# Aronszajn's intermediate Hamiltonians, which keep a few squares of a positive perturbation: 5 electrons in 4 orbitals of the radical C=CO[N]N

The radical C₂H₅N₂O (SMILES C=CO[N]N, with its heavy atoms numbered from the left). Bond lengths in Å: N4–N5 1.35; N5–H9 1.01. We keep 5 electrons in 4 localized ROHF/6-31G orbitals of the doublet, and freeze the other 34. Filled in the mean field: 1 = σ(N5–H9), 2 = π(N4–N5). Half filled: 3 = π*(N4–N5). Empty: 4 = σ*(N5–H9). The exchange integrals (pq|pq) listed below are rounded up, to keep the repulsion positive.

H = Σ h_pq E_pq + ½ Σ (pq|rs) (E_pq E_rs − δ_qr E_ps), where E_pq = a†_p↑ a_q↑ + a†_p↓ a_q↓. It is defined by these rounded integrals, in units of 5 millihartree, with h_pq = h_qp and (pq|rs) = (qp|rs) = (rs|pq). Any others are zero.
h11 = −590, h22 = −500, h33 = −355, h44 = −370, h12 = 17, h13 = 4, h14 = −67, h23 = 31, h24 = 6, h34 = −2
(11|11) = 153, (11|22) = 104, (11|33) = 66, (11|44) = 136, (22|22) = 123, (22|33) = 80, (22|44) = 95, (33|33) = 121, (33|44) = 61, (44|44) = 133
(12|12) = 9, (13|13) = 3, (14|14) = 34, (23|23) = 17, (24|24) = 5, (34|34) = 2
(11|12) = −4, (11|13) = −6, (11|14) = 11, (11|23) = −16, (11|24) = −3, (11|34) = 2, (22|12) = −5, (22|13) = 1, (22|14) = 25, (22|23) = −18, (22|24) = −2, (33|12) = 2, (33|13) = 4, (33|14) = 10, (33|23) = 17, (33|34) = −3, (44|12) = −3, (44|13) = −6, (44|14) = 1, (44|23) = −15, (44|24) = −2, (44|34) = 3
(12|13) = −3, (12|14) = −1, (12|23) = 4, (12|24) = 5, (12|34) = −2, (13|14) = 1, (13|23) = 1, (13|24) = −2, (14|23) = −7, (14|34) = −3, (23|24) = 1, (23|34) = −1, (24|34) = −2

Proved bounds are rounded outwards, and the gaps between them come from the printed numbers. Means, estimates and other approximate numbers below are rounded one at a time, so a list of them can miss its exact total in the last digit, and one that shows as zero may just be small.

Let E be the lowest energy of 5 electrons in a doublet. The plan is to write H = B + V, where B's spectrum is known and V is positive, and then to keep just enough of V. We use the whole space to decide what to keep. But the proof needs V's action on only a few states, so it also works when there are infinitely many, provided that B has only finitely many levels, and no continuum, below E. Write n1 = E_11, T12 = E_12 + E_21 and so on.

## A trial state

H is small enough to diagonalize numerically, so we use the ground state and its energy to choose a short trial state, allowing up to nine configurations and 30 determinants in all. For an upper bound, mix these configurations, where |22↑0⟩ means a†_1↑ a†_1↓ a†_2↑ a†_2↓ a†_3↑ acting on the vacuum, and so on:
φ1 = |22↑0⟩
φ2 = |02↑2⟩
φ3 = |↑↑2↓⟩ + |↑↓2↑⟩ − 2|↓↑2↑⟩
φ4 = |20↑2⟩
φ5 = |↑202⟩
The determinant |22↑0⟩ has the energy −2·590 − 2·500 − 355 + 153 + 123 + 4·104 + 2·66 + 2·80 − 2·9 − 3 − 17 = −1589. By the Slater–Condon rules, the lower triangle of ⟨φi|H + 1589|φj⟩ is
φ1: 0
φ2: 34, 383
φ3: −21, −15, 1701
φ4: 5, 9, 6, 325
φ5: 3, −7, 0, −4, 322
Take ψ = 100 φ1 − 9 φ2 + φ3 − φ4 − φ5. Then ⟨ψ|H + 1589|ψ⟩ = −33343 and ⟨ψ|ψ⟩ = 10089, so E ≤ −1589 − 33343/10089 ≤ −1592.30.

## Choosing the solvable part

Taking V to be the whole repulsion would leave a lowest energy of about −2584, which is far too low. So put only the repulsion of the density's fluctuation into V. That is ½ Σ (pq|rs) δE_pq δE_rs, with each δE measured from its mean in φ1, and an exact Cholesky factorization shows that it is a sum of squares. What it leaves of H is
−1320.5 − 109.5 n1 − 43 n2 − 13.5 n3 + 66 n4 + 5 T12 − 1.5 T13 + 6.5 T14 − 17 T23 − T24 − 2 T34
Squaring a_p ± a_q and its adjoint bounds each ±T_pq by n_p + n_q, by 4 − n_p − n_q, and so by 2. Use the first if φ1 has fewer than two electrons in p and q, the second if it has more, and otherwise 2. Putting those squares into V too leaves
B = −1429.5 − 103 n1 − 21 n2 + 3 n3 + 64 n4

From here on, measure energies from −1589, so that the upper bound from ψ is −3.30. With the occupations written in a row, the lowest of B's 20 doublet levels are
−85.5 for 2210, −61.5 for 2120, −24.5 for 2201, −0.5 for 2111 (two states), 20.5 for 1220, 23.5 for 2021
Each square that we keep will have rank one, so adding it to B can lift only one level past a given energy. So a tight bound needs a square for each level of B below E. If no level lies between E and the energy of ψ, that is three squares.

## Keeping one square

Since V = H − B is positive, the Cauchy–Schwarz inequality gives V ≥ V|ψ⟩⟨ψ|V/⟨ψ|V|ψ⟩. More generally, for several states u,
V ≥ Σ V|u_j⟩ (S⁻¹)_jk ⟨u_k|V, with S_jk = ⟨u_j|V|u_k⟩,
because the difference is (1 − R)† V (1 − R), for R = Σ |u_j⟩ (S⁻¹)_jk ⟨u_k|V. Call B plus the right-hand side H′. It acts on each u just as H does, so it is best to start with a good trial state.
For the normalized ψ, V has a mean of about 79.4, and Vψ has a length of about 84.8, with 93% of its weight on 2210 and 6.5% on 0212, leaving out any smaller parts.

The lowest levels of H′ are now about −61.50, −24.50 and −4.05. In its lowest state, the part of V that has been left out has a mean of about 134.48.

## The second square

Let w be the lowest state of H′, normalized, and V′ the part of V that is left out. Adding a state χ to the u raises the energy of w by ⟨χ|V′|w⟩²/⟨χ|V′|χ⟩, but the lowest level can't rise past the present second one. For each new square, we evaluate that formula for every configuration of up to six determinants that the u don't already span. The leading candidates are those in the top three, either by that formula or by their weight in w. Here are the leading candidates out of 20 configurations, with computed values.

|22↑0⟩: weight 0.000 in w, raises its energy by 0.16, new lowest level −61.40
|2↑20⟩: weight 1.000 in w, raises its energy by 134.48, new lowest level −24.50
|↑↓2↑⟩ − |↓↑2↑⟩: weight 0.000 in w, raises its energy by 1.45, new lowest level −60.77
|02↑2⟩: weight 0.000 in w, raises its energy by 0.00, new lowest level −61.50
|0↑22⟩: weight 0.000 in w, raises its energy by 6.13, new lowest level −57.71

Take χ1 = |2↑20⟩. For the normalized χ1, V has a mean of about 134.5, and Vχ1 has a length of about 141.0, with 91% of its weight on 2120, 5.8% on 0122 and 2.0% on 1121, leaving out any smaller parts.

The lowest levels of H′ are now about −24.50, −4.05 and −0.52. In its lowest state, the part of V that has been left out has a mean of about 160.45.

## The third square

|22↑0⟩: weight 0.000 in w, raises its energy by 0.00, new lowest level −24.50
|220↑⟩: weight 1.000 in w, raises its energy by 160.45, new lowest level −4.13
|2↑↓↑⟩ − |2↓↑↑⟩: weight 0.000 in w, raises its energy by 11.75, new lowest level −23.01
|↑220⟩: weight 0.000 in w, raises its energy by 0.00, new lowest level −24.50
|↑2↓↑⟩ − |↓2↑↑⟩: weight 0.000 in w, raises its energy by 1.60, new lowest level −23.69

Take χ2 = |220↑⟩. For the normalized χ2, V has a mean of about 160.5, and Vχ2 has a length of about 168.0, with 91% of its weight on 2201 and 6.4% on 2111, leaving out any smaller parts.

The lowest levels of H′ are now about −4.13, −2.22 and 0.01. In its lowest state, the part of V that has been left out has a mean of about 25.59.

## The fourth square

|22↑0⟩: weight 0.788 in w, raises its energy by 0.00, new lowest level −4.13
|2↑↓↑⟩ − |2↓↑↑⟩: weight 0.076 in w, raises its energy by 10.17, new lowest level −3.99
2|2↑↑↓⟩ − |2↑↓↑⟩ − |2↓↑↑⟩: weight 0.119 in w, raises its energy by 14.52, new lowest level −3.69
2|↑↑↓2⟩ − |↑↓↑2⟩ − |↓↑↑2⟩: weight 0.000 in w, raises its energy by 0.42, new lowest level −4.00

Take χ3 = 2|2↑↑↓⟩ − |2↑↓↑⟩ − |2↓↑↑⟩. For the normalized χ3, V has a mean of about 126.0, and Vχ3 has a length of about 129.5, with 95% of its weight on 2111 and 4.6% on 1112, leaving out any smaller parts.

The lowest levels of H′ are now about −3.69, −2.15 and 18.97. In its lowest state, the part of V that has been left out has a mean of about 20.05.
The lowest level is now within about 12% of the upper bound, which is our rule for stopping.

## Proving the bound

Completing squares in two different orders shows that the number of levels of H′ below L is the number of levels of B below L, less the number of negative eigenvalues of the Weinstein–Aronszajn matrix
W_jk = S_jk + ⟨u_j|V (B − L)⁻¹ V|u_k⟩.
Take L = −3.69, which has three levels of B below it. With the states as written, and not normalized, the lower triangle of W is about
ψ: 4407
χ1: −23.1, −160
χ2: 872, −46.8, −497
χ3: 13348, −220, 110, 30661
Gaussian elimination in exact arithmetic, on the unrounded matrix, gives pivots of about 4407, −160, −659 and −199, of which three are negative. So H′ has no level below L, and E ≥ −1589 − 3.69 = −1592.69.

## Result

So −1592.69 ≤ E ≤ −1592.30 is proved for this Hamiltonian. The window is 0.39 wide (about 2.0 millihartree), against the 3.3 by which the upper bound lies below the mean-field determinant. Diagonalizing in floating point gives E ≈ −1592.36, which isn't part of the proof.

# The same method for 6 electrons in 5 orbitals of [F···CH₃···SH]⁻ with C 1.37 Å from F and 3.99 Å from S

The reacting complex [F···CH₃···SH]⁻, with C 1.37 Å from F and 3.99 Å from S, in a straight line. Bond lengths in Å: C–H3 1.08. We keep 6 electrons in 5 localized RHF/6-31G* orbitals, and freeze the other 30. Filled in the mean field: 1 = σ(C–F), 2 = σ(C–H3), 3 = p(F). Empty: 4 = σ*(C–F), 5 = σ*(C–H3). The exchange integrals (pq|pq) listed below are rounded up, to keep the repulsion positive.

H = Σ h_pq E_pq + ½ Σ (pq|rs) (E_pq E_rs − δ_qr E_ps), where E_pq = a†_p↑ a_q↑ + a†_p↓ a_q↓. It is defined by these rounded integrals, in units of 5 millihartree, with h_pq = h_qp and (pq|rs) = (qp|rs) = (rs|pq). Any others are zero.
h11 = −820, h22 = −526, h33 = −684, h44 = −516, h55 = −347, h12 = −27, h13 = −4, h14 = 78, h15 = 1, h23 = −9, h24 = −28, h25 = −52, h34 = −1, h35 = 9, h45 = −20
(11|11) = 186, (11|22) = 78, (11|33) = 150, (11|44) = 140, (11|55) = 79, (22|22) = 142, (22|33) = 59, (22|44) = 91, (22|55) = 129, (33|33) = 179, (33|44) = 112, (33|55) = 60, (44|44) = 129, (44|55) = 91, (55|55) = 127
(12|12) = 2, (13|13) = 15, (14|14) = 36, (15|15) = 3, (23|23) = 1, (24|24) = 6, (25|25) = 32, (34|34) = 5, (35|35) = 1, (45|45) = 6
(11|12) = 3, (11|14) = −31, (11|15) = −2, (11|23) = 1, (11|24) = 8, (11|25) = 17, (11|35) = −3, (11|45) = 6, (22|12) = 1, (22|13) = 2, (22|14) = 15, (22|15) = 4, (22|23) = −1, (22|24) = 1, (22|25) = 1, (22|34) = 1, (22|35) = 2, (22|45) = 3, (33|12) = 1, (33|14) = −40, (33|15) = −3, (33|23) = 1, (33|24) = 6, (33|25) = 9, (33|35) = −6, (33|45) = 5, (44|12) = 2, (44|14) = −5, (44|15) = −1, (44|23) = 1, (44|24) = 4, (44|25) = 22, (44|35) = −1, (44|45) = 2, (55|12) = 1, (55|13) = 1, (55|14) = 15, (55|15) = 4, (55|23) = −1, (55|25) = −2, (55|35) = 2, (55|45) = 2
(12|13) = 1, (12|14) = 1, (12|15) = 1, (12|24) = 3, (12|25) = 2, (12|45) = 2, (13|24) = 1, (13|34) = −6, (13|45) = 1, (14|15) = 3, (14|24) = −1, (14|25) = 6, (14|35) = 3, (14|45) = −2, (15|24) = 2, (15|25) = −1, (15|45) = 3, (23|25) = 1, (24|25) = 1, (24|45) = 5, (25|35) = −1, (25|45) = −1

Let E be the lowest energy of 6 electrons in a singlet.

## A trial state

H is small enough to diagonalize numerically, so we use the ground state and its energy to choose a short trial state, allowing up to nine configurations and 30 determinants in all. For an upper bound, mix these configurations, where |↑↓220⟩ means a†_1↑ a†_2↓ a†_3↑ a†_3↓ a†_4↑ a†_4↓ acting on the vacuum, and so on:
φ1 = |22200⟩
φ2 = |20202⟩
φ3 = |02220⟩
φ4 = |↑↑2↓↓⟩ + |↑↓2↑↓⟩ − 2|↑↓2↓↑⟩ − 2|↓↑2↑↓⟩ + |↓↑2↓↑⟩ + |↓↓2↑↑⟩
φ5 = |20220⟩
φ6 = |↑2↑↓↓⟩ − |↑2↓↓↑⟩ − |↓2↑↑↓⟩ + |↓2↓↑↑⟩
φ7 = |22020⟩
φ8 = |00222⟩
φ9 = |↑↓220⟩ − |↓↑220⟩
The determinant |22200⟩ has the energy −2·820 − 2·526 − 2·684 + 186 + 142 + 179 + 4·78 + 4·150 + 4·59 − 2·2 − 2·15 − 2·1 = −2441. By the Slater–Condon rules, the lower triangle of ⟨φi|H + 2441|φj⟩ is
φ1: 0
φ2: 32, 349
φ3: 36, 0, 463
φ4: −36, −24, −24, 5040
φ5: 6, 6, 2, 12, 391
φ6: −12, 0, −10, 42, 0, 1966
φ7: 5, 0, 15, 0, 1, 2, 322
φ8: 0, 36, 32, −36, 3, 0, 0, 810
φ9: 2, 0, −38, −12, −34, 0, 0, −2, 686
Take ψ = 500 φ1 − 45 φ2 − 38 φ3 + 3 φ4 − 7 φ5 + 3 φ6 − 6 φ7 + 4 φ8 − 4 φ9. Then ⟨ψ|H + 2441|ψ⟩ = −1549606 and ⟨ψ|ψ⟩ = 253746, so E ≤ −2441 − 1549606/253746 ≤ −2447.10.

## Choosing the solvable part

Taking V to be the whole repulsion would leave a lowest energy of about −4171, which is far too low. So put only the repulsion of the density's fluctuation into V. That is ½ Σ (pq|rs) δE_pq δE_rs, with each δE measured from its mean in φ1, and an exact Cholesky factorization shows that it is a sum of squares. What it leaves of H is
−2162 − 113 n1 − 59.5 n2 − 8.5 n3 + 79 n4 + 104.5 n5 − 18 T12 − 16 T14 − 2 T15 − 7 T23 − 0.5 T24 − 0.5 T25 + T34 − 3.5 T35 + 4 T45
Squaring a_p ± a_q and its adjoint bounds each ±T_pq by n_p + n_q, by 4 − n_p − n_q, and so by 2. Use the first if φ1 has fewer than two electrons in p and q, the second if it has more, and otherwise 2. Putting those squares into V too leaves
B = −2309 − 95 n1 − 34.5 n2 − 1.5 n3 + 75 n4 + 100.5 n5

From here on, measure energies from −2441, so that the upper bound from ψ is −6.10. With the occupations written in a row, the lowest of B's 50 singlet levels are
−130 for 22200, −53.5 for 22110, −28 for 22101, −20.5 for 21210, 5 for 21201, 23 for 22020, 40 for 12210
Each square that we keep will have rank one, so adding it to B can lift only one level past a given energy. So a tight bound needs a square for each level of B below E. If no level lies between E and the energy of ψ, that is four squares.

## Keeping one square

For the normalized ψ, V has a mean of about 119.5, and Vψ has a length of about 125.2, with 96% of its weight on 22200 and 1.8% on 02220, leaving out any smaller parts.

The lowest levels of H′ are now about −53.53, −28.02 and −20.50. In its lowest state, the part of V that has been left out has a mean of about 177.33.

## The second square

Here are the leading candidates out of 50 configurations, with computed values.

|22200⟩: weight 0.001 in w, raises its energy by 0.00, new lowest level −53.53
|22↑↓0⟩ − |22↓↑0⟩: weight 0.999 in w, raises its energy by 177.33, new lowest level −28.02
|20202⟩: weight 0.000 in w, raises its energy by 0.00, new lowest level −53.53
|20↑↓2⟩ − |20↓↑2⟩: weight 0.000 in w, raises its energy by 4.02, new lowest level −51.50
|↑2↓20⟩ − |↓2↑20⟩: weight 0.000 in w, raises its energy by 6.50, new lowest level −51.00

Take χ1 = |22↑↓0⟩ − |22↓↑0⟩. For the normalized χ1, V has a mean of about 177.5, and Vχ1 has a length of about 186.2, with 91% of its weight on 22110, 4.8% on 12120 and 3.0% on 20112, leaving out any smaller parts.

The lowest levels of H′ are now about −28.02, −20.56 and −6.56. In its lowest state, the part of V that has been left out has a mean of about 225.76.

## The third square

|22200⟩: weight 0.001 in w, raises its energy by 0.18, new lowest level −27.94
|22↑0↓⟩ − |22↓0↑⟩: weight 0.999 in w, raises its energy by 225.76, new lowest level −20.56
|20202⟩: weight 0.000 in w, raises its energy by 0.01, new lowest level −28.02
|↑2↓↑↓⟩ − |↑2↓↓↑⟩ − |↓2↑↑↓⟩ + |↓2↑↓↑⟩: weight 0.000 in w, raises its energy by 6.30, new lowest level −25.91
2|↑2↑↓↓⟩ − |↑2↓↑↓⟩ − |↑2↓↓↑⟩ − |↓2↑↑↓⟩ − |↓2↑↓↑⟩ + 2|↓2↓↑↑⟩: weight 0.000 in w, raises its energy by 9.68, new lowest level −24.88

Take χ2 = |22↑0↓⟩ − |22↓0↑⟩. For the normalized χ2, V has a mean of about 226.0, and Vχ2 has a length of about 241.2, with 88% of its weight on 22101, 9.0% on 12111 and 2.2% on 02121, leaving out any smaller parts.

The lowest levels of H′ are now about −20.56, −6.59 and 4.97. In its lowest state, the part of V that has been left out has a mean of about 176.77.

## The fourth square

|22200⟩: weight 0.000 in w, raises its energy by 0.00, new lowest level −20.56
|2↑2↓0⟩ − |2↓2↑0⟩: weight 0.998 in w, raises its energy by 176.77, new lowest level −6.59
|202↑↓⟩ − |202↓↑⟩: weight 0.000 in w, raises its energy by 3.01, new lowest level −19.45
|↑2↓20⟩ − |↓2↑20⟩: weight 0.000 in w, raises its energy by 0.00, new lowest level −20.56
|↑↓220⟩ − |↓↑220⟩: weight 0.000 in w, raises its energy by 2.72, new lowest level −19.33

Take χ3 = |2↑2↓0⟩ − |2↓2↑0⟩. For the normalized χ3, V has a mean of about 177.5, and Vχ3 has a length of about 182.2, with 95% of its weight on 21210, 2.0% on 20211 and 1.6% on 11220, leaving out any smaller parts.

The lowest levels of H′ are now about −6.59, 4.96 and 22.99. In its lowest state, the part of V that has been left out has a mean of about 1.34.
The lowest level is now within about 12% of the upper bound, which is our rule for stopping.

## Proving the bound

Take L = −6.59, which has four levels of B below it. With the states as written, and not normalized, the lower triangle of W is about
ψ: −21988
χ1: −3767, −951
χ2: 5298, 21.4, −4222
χ3: −1013, −218, 8.23, −4143
Gaussian elimination in exact arithmetic, on the unrounded matrix, gives pivots of about −21988, −305, −372 and −4059, of which four are negative. So H′ has no level below L, and E ≥ −2441 − 6.59 = −2447.59.

## Result

So −2447.59 ≤ E ≤ −2447.10 is proved for this Hamiltonian. The window is 0.49 wide (about 2.4 millihartree), against the 6.1 by which the upper bound lies below the mean-field determinant. Diagonalizing in floating point gives E ≈ −2447.27, which isn't part of the proof.